The third heavy-hole miniband of a GaAs/AlGaAs superlattice with nine layers in 17.2 nm

At zero in-plane momentum, a heavy hole's envelope u(z) has H = −(d/dz) p (d/dz) + V, with p = (38.1/m) meV nm² for a relative mass m. These model layers repeat without end:

layer | material | d (nm) | V (meV) | m
1 | Al0.4Ga0.6As | 0.8 | 200 | 0.39
2 | GaAs | 4 | 0 | 0.35
3 | Al0.1Ga0.9As | 0.8 | 50 | 0.36
4 | Al0.2Ga0.8As | 1 | 100 | 0.37
5 | GaAs | 4 | 0 | 0.35
6 | Al0.1Ga0.9As | 0.8 | 50 | 0.36
7 | Al0.3Ga0.7As | 0.8 | 150 | 0.38
8 | GaAs | 3.5 | 0 | 0.35
9 | Al0.1Ga0.9As | 1.5 | 50 | 0.36

Enclose miniband 3 for all Bloch vectors, in meV.

All bounds are rounded outwards (lower ones down, upper ones up). Widths, gaps and percentages come from the printed bounds.

A free (Neumann) cut lets u jump, so it can only lower the levels. A hard (Dirichlet) one forces u = 0, and can only raise them. Neither leaves any dependence on the Bloch vector. Cutting all nine interfaces leaves boxes with levels V + p(jπ/d)², from j = 0 if free and j = 1 if hard. Here p ≈ 97.7, 108.857, 105.8, 102.97, 108.857, 105.8, 100.26, 108.857, 105.8 and pπ²/d² ≈ 1507, 67.1, 1632, 1016, 67.1, 1632, 1546, 87.7, 464. Rounded outwards, the free levels start 0, 0, 0, 50 and the hard ones 68, 68, 88, 269.

Cutting through the middles of layers 1, 4 and 7 leaves three wells.

between layers | lowest free levels ≥ | lowest hard levels ≤
1 and 4 | 20.4, 80.1 | 35.8, 141.1
4 and 7 | 17.7, 75.6 | 35.4, 140.0
7 and 1 | 22.8, 88.7 | 39.0, 146.1

Sorted, these put miniband 3 in [22.8, 39.0] and miniband 4 above 75.6, which proves a gap between them.

Each level is certified by a count. A layer's solution with end values u and w gives ⟨H − E⟩ = a(u² + w²) − 2buw, where q = √(|E − V|/p), a = pq cot qd and b = pq/sin qd (hyperbolic if E < V). Adding these forms gives an exact Schur complement, a cyclic matrix in which neighbouring interfaces couple by −b (the last by +b if u is antiperiodic). So the levels below E number Σ ⌊qd/π⌋, over layers with E > V, plus that matrix's negative pivots (Wittrick–Williams).

By Floquet theory the bottom of miniband 3 is the third periodic level. At E = 32.3, with p and q unrounded in the later columns:

layer | E − V | q | qd | a | b
1 | −167.7 | 1.3102 | 1.048 | 163.87 | 102.32
2 | 32.3 | 0.5447 | 2.179 | −41.27 | 72.25
3 | −17.7 | 0.4090 | 0.327 | 136.98 | 129.96
4 | −67.7 | 0.8108 | 0.811 | 124.61 | 92.50
5 | 32.3 | 0.5447 | 2.179 | −41.27 | 72.25
6 | −17.7 | 0.4090 | 0.327 | 136.98 | 129.96
7 | −117.7 | 1.0835 | 0.867 | 155.25 | 110.91
8 | 32.3 | 0.5447 | 1.907 | −20.69 | 62.80
9 | −17.7 | 0.4090 | 0.613 | 79.19 | 66.32

From the interface before layer 1, the diagonal is 243.06, 122.60, 95.71, 261.59, 83.34, 95.71, 292.23, 134.56, 58.50 and the corner entry −66.32. These rounded entries have pivots 243, 79.5, 30.1, −300, 112, 49.0, −52.2, 370, 0.28, of the same signs as the exact ones, so the count is 0 + 2 = 2 and the bottom is above 32.3.

The top of miniband 3 is the third antiperiodic level. At E = 36.2:

layer | E − V | q | qd | a | b
1 | −163.8 | 1.2949 | 1.036 | 162.959 | 102.731
2 | 36.2 | 0.5767 | 2.307 | −56.846 | 84.688
3 | −13.8 | 0.3611 | 0.289 | 135.951 | 130.469
4 | −63.8 | 0.7871 | 0.787 | 123.410 | 93.061
5 | 36.2 | 0.5767 | 2.307 | −56.846 | 84.688
6 | −13.8 | 0.3611 | 0.289 | 135.951 | 130.469
7 | −113.8 | 1.0654 | 0.852 | 154.301 | 111.350
8 | 36.2 | 0.5767 | 2.018 | −30.133 | 69.632
9 | −13.8 | 0.3611 | 0.542 | 77.324 | 67.220

From the interface before layer 1, the diagonal is 240.283, 106.113, 79.105, 259.361, 66.564, 79.105, 290.252, 124.168, 47.191 and the corner entry 67.220. These rounded entries have pivots 240, 62.2, −36.2, 729, 54.7, −52.0, 617, 104, −0.017, of the same signs as the exact ones, so the count is 0 + 3 = 3 and the top is below 36.2.

Bisecting on the same count gives the levels for each choice of cut:

cut at | bottom ≥ | top ≤ | excess over the last row's width | time
every interface | 0 | 88 | 2174% | –
every barrier | 22.8 | 39.0 | 319% | 0.5 s
middle of layer 1 only | 32.24 | 36.43 | 8.3% | 0.2 s on average
middle of layer 2 only | 31.0 | 75.4 | 1047% | –
middle of layer 3 only | 32.09 | 40.15 | 108% | –
middle of layer 4 only | 31.68 | 36.75 | 31% | –
middle of layer 5 only | 32.0 | 80.8 | 1161% | –
middle of layer 6 only | 30.51 | 38.19 | 98% | –
middle of layer 7 only | 30.21 | 38.09 | 104% | –
middle of layer 8 only | 30.3 | 80.2 | 1189% | –
middle of layer 9 only | 31.0 | 41.6 | 174% | –
no cut | 32.33 | 36.20 | – | 0.1 s

The free cut in layer 7 loses about 2.1 at the bottom. Adding γu² just after it and subtracting γu² just before it changes nothing in the uncut crystal, but makes the bound 31.64 at γ = 110, 32.33 at γ = 220 and 32.09 at γ = 440 meV nm. These γ are chosen from the uncut crystal's edge state, as about half, once and twice its p(du/dz)/u ≈ 222 there.

With no cut, the bottom is also at most 32.34 and the top at least 36.19, so the width lies in [3.85, 3.87]. Miniband 2 ends in [30.17, 30.18], so the gap below lies in [2.15, 2.17]. Miniband 4 starts in [80.81, 80.82], so the gap above lies in [44.61, 44.63].